A spin-8 Bose gas with collision energies 8, 3, 6, 3, 1, 5, 9, 0, 8: bounds for all particle numbers

N bosons of spin f = 8 share one spatial mode, so each has 17 states. With n_F the number of pairs of total spin F = 0, 2, 4, 6, 8, 10, 12, 14, 16,
H = 8 n₀ + 3 n₂ + 6 n₄ + 3 n₆ + n₈ + 5 n₁₀ + 9 n₁₂ + 8 n₁₆.
Bound the ground-state energy E_N for every N, and the energy per pair e = lim 2E_N/N².

After allowing for any numerical error, bounds are rounded outwards (lower ones down, upper ones up), and the certificate's constant and x_F terms down. Gaps and percentages come from the printed numbers, and pair fractions are rounded to sum to 1.

The energy per pair is linear in the fractions x_F of pairs with each F, and any condensate bounds it from above. In one Zeeman state the x_F are squared Clebsch–Gordan coefficients, and the energies are about 8 for |8⟩, 4.129 for |7⟩, 6.341 for |6⟩, 5.787 for |5⟩, 4.759 for |4⟩, 4.752 for |3⟩, 5.134 for |2⟩, 4.900 for |1⟩ and 5.155 for |0⟩. The lowest has x = (0, 0, 0, 0, 0, 0, 0, 15/31, 16/31). Among all superpositions of two Zeeman states, the following have the two lowest interior minima. The state √p |4⟩ + √(1 − p) |−2⟩ has at most 4.7595 p² + 5.1340 (1 − p)² + 4.2721 p(1 − p), which is at most 3.536 at p = 0.533. The state √p |7⟩ + √(1 − p) |1⟩ has at most (128/31) p² + 4.9001 (1 − p)² + 5.4961 p(1 − p), which is at most 3.590 at p = 0.609. Varying all 17 amplitudes gives e ≤ 3.459, with x ≈ (0, 0.078, 0.029, 0.035, 0.211, 0.098, 0.094, 0.280, 0.175).

For k = 1, …, 16, the rank-k multipole's square, N + 2 Σ R_k(F) n_F with the 6j symbol R_k(F) = 17{8 8 F; 8 8 k}, isn't negative. So G_k = Σ R_k(F) x_F ≥ −1/(N − 1), which tends to 0. Minimizing over the x_F under such conditions bounds e from below. Start from e ≥ 0 at x₁₄ = 1, and each time impose the violated one that gains most. Only the closest runners-up are named, and bounds come from the unrounded minima.
1. G₄ = (8892 x₀ + 5421 x₂ − 217 x₄ − 3759 x₆ − 2466 x₈ + 1885 x₁₀ + 3081 x₁₂ − 2535 x₁₄ + 2704 x₁₆)/8892 is −0.285 there. Imposing G₄ ≥ 0 gives e ≥ 0.955, at x₂ = 65/204 and x₁₄ = 139/204. In its place, G₂ (which was −0.18) would give 0.515 and G₃ (which was −0.46) would give 0.507.
2. G₅ = (−65208 x₀ − 28457 x₂ + 18326 x₄ + 24409 x₆ − 8844 x₈ − 21593 x₁₀ + 14586 x₁₂ + 5577 x₁₄ + 10816 x₁₆)/65208 is −0.0808 there. Imposing G₅ ≥ 0 gives e ≥ 2.053, at x₂ ≈ 0.206, x₁₂ ≈ 0.159 and x₁₄ ≈ 0.635. In its place, G₃ (which was −0.56) would give 1.550, G₁₅ (which was −0.056) would give 1.518 and G₁₂ (which was −0.15) would give 1.287.
3. G₃ = (−1596 x₀ − 1211 x₂ − 469 x₄ + 301 x₆ + 714 x₈ + 505 x₁₀ − 231 x₁₂ − 735 x₁₄ + 784 x₁₆)/1596 is −0.472 there. Imposing G₃ ≥ 0 gives e ≥ 3.015, at x₂ ≈ 0.116, x₈ ≈ 0.225, x₁₄ ≈ 0.354 and x₁₆ ≈ 0.305. In its place, G₁₂ (which was −0.083) would give 2.307.
4. G₁₂ ≈ x₀ − 0.4939 x₂ + 0.3465 x₄ − 0.2138 x₆ − 0.008 x₈ + 0.343 x₁₀ + 0.0961 x₁₂ + 0.0055 x₁₄ + 4×10⁻⁵ x₁₆ is −0.057 there. Imposing G₁₂ ≥ 0 gives e ≥ 3.178, at x₂ ≈ 0.0706, x₈ ≈ 0.1404, x₁₀ ≈ 0.0985, x₁₄ ≈ 0.3988 and x₁₆ ≈ 0.2917. In its place, G₁₀ (which was −0.013) would give 3.059.
5. G₁₀ ≈ x₀ − 0.4232 x₂ + 0.212 x₄ − 0.0932 x₆ + 0.0551 x₈ − 0.1218 x₁₀ + 0.343 x₁₂ + 0.0667 x₁₄ + 0.0009 x₁₆ is −0.0073 there. Imposing G₁₀ ≥ 0 gives e ≥ 3.182, at x₀ ≈ 0.00455, x₂ ≈ 0.06932, x₈ ≈ 0.15071, x₁₀ ≈ 0.08368, x₁₄ ≈ 0.39565 and x₁₆ ≈ 0.29609.
6. G₁₅ ≈ −x₀ − 0.1754 x₂ + 0.4561 x₄ + 0.3371 x₆ + 0.0952 x₈ + 0.0121 x₁₀ + 0.0006 x₁₂ + 1×10⁻⁵ x₁₄ + 3×10⁻⁸ x₁₆ is −0.0013 there. Imposing G₁₅ ≥ 0 gives e ≥ 3.185, at x₀ ≈ 0.004, x₂ ≈ 0.070, x₄ ≈ 0.002, x₈ ≈ 0.153, x₁₀ ≈ 0.083, x₁₄ ≈ 0.393 and x₁₆ ≈ 0.295.
All 16 now hold. As Σ x_F = 1,
8 x₀ + 3 x₂ + 6 x₄ + 3 x₆ + x₈ + 5 x₁₀ + 9 x₁₂ + 8 x₁₆ ≥ 3.185 + 9.759 G₄ + 4.999 G₅ + 2.069 G₃ + 2.674 G₁₂ + 1.614 G₁₀ + 2.165 G₁₅ + 1.6711 x₆ + 0.8029 x₁₂,
so for every N, 3.185 N(N − 1) − 23.28 N ≤ 2E_N ≤ 3.459 N(N − 1). This certificate is rounded.

Unrounded, the best condensate has, for k ≤ 8, G₁ ≈ 0.039, G₂ ≈ 0.050, G₃ ≈ 0.0078, G₄ ≈ 6.2×10⁻⁵, G₅ ≈ 0.00012, G₆ ≈ 0.16, G₇ ≈ 0.085, G₈ ≈ 0.036. With its energy rounded up to 3.459, the excess of 0.274 over 3.185 comes from the certificate's terms (multiplier times value in the unrounded state), led by 0.8029·0.0943 for x₁₂ (28%), 2.165·0.0325 for G₁₅ (26%), 1.6711·0.0347 for x₆ (21%), 1.614·0.0209 for G₁₀ (12%) and 2.674·0.00674 for G₁₂ (7%).

Any q of the bosons have at least the q-particle ground energy, so that energy per pair also bounds e. It can be taken for the plain H, or after subtracting the best multiples of the G_k.
q | levels | e ≥, plain | e ≥, with G_k | gap | time
2 | 9 | 0.000 | 3.185 | 21% | 4 ms
3 | 41 | 0.999 | 3.197 | 20% | 0.4 s
4 | 177 | 1.998 | 3.215 | 19% | 2 s
Gaps are shares of 727/153 − 3.459, the gain over the mean pair energy. So 3.215 ≤ e ≤ 3.459, with the lower bound from the row q = 4, whose own certificate isn't printed. With the energy capped at that upper bound, the linear program proves that the optimal condensate has x₀ ≤ 0.050 and a spin per boson, √(72 G₁), of at most 5.62.

At finite N, the bounds on E_N are:
N | ≥ (same certificate) | ≥ (linear program at this N) | ≤ (diagonalization) | ≤ (condensate)
4 | −27.5 | 0.8 | 12.0 | 20.8
5 | −26.4 | 3.5 | 22.7 | 34.6
6 | −22.1 | 8.9 | 34.9 | 51.9
8 | −4.0 | 24.4 | 77.2 | 96.9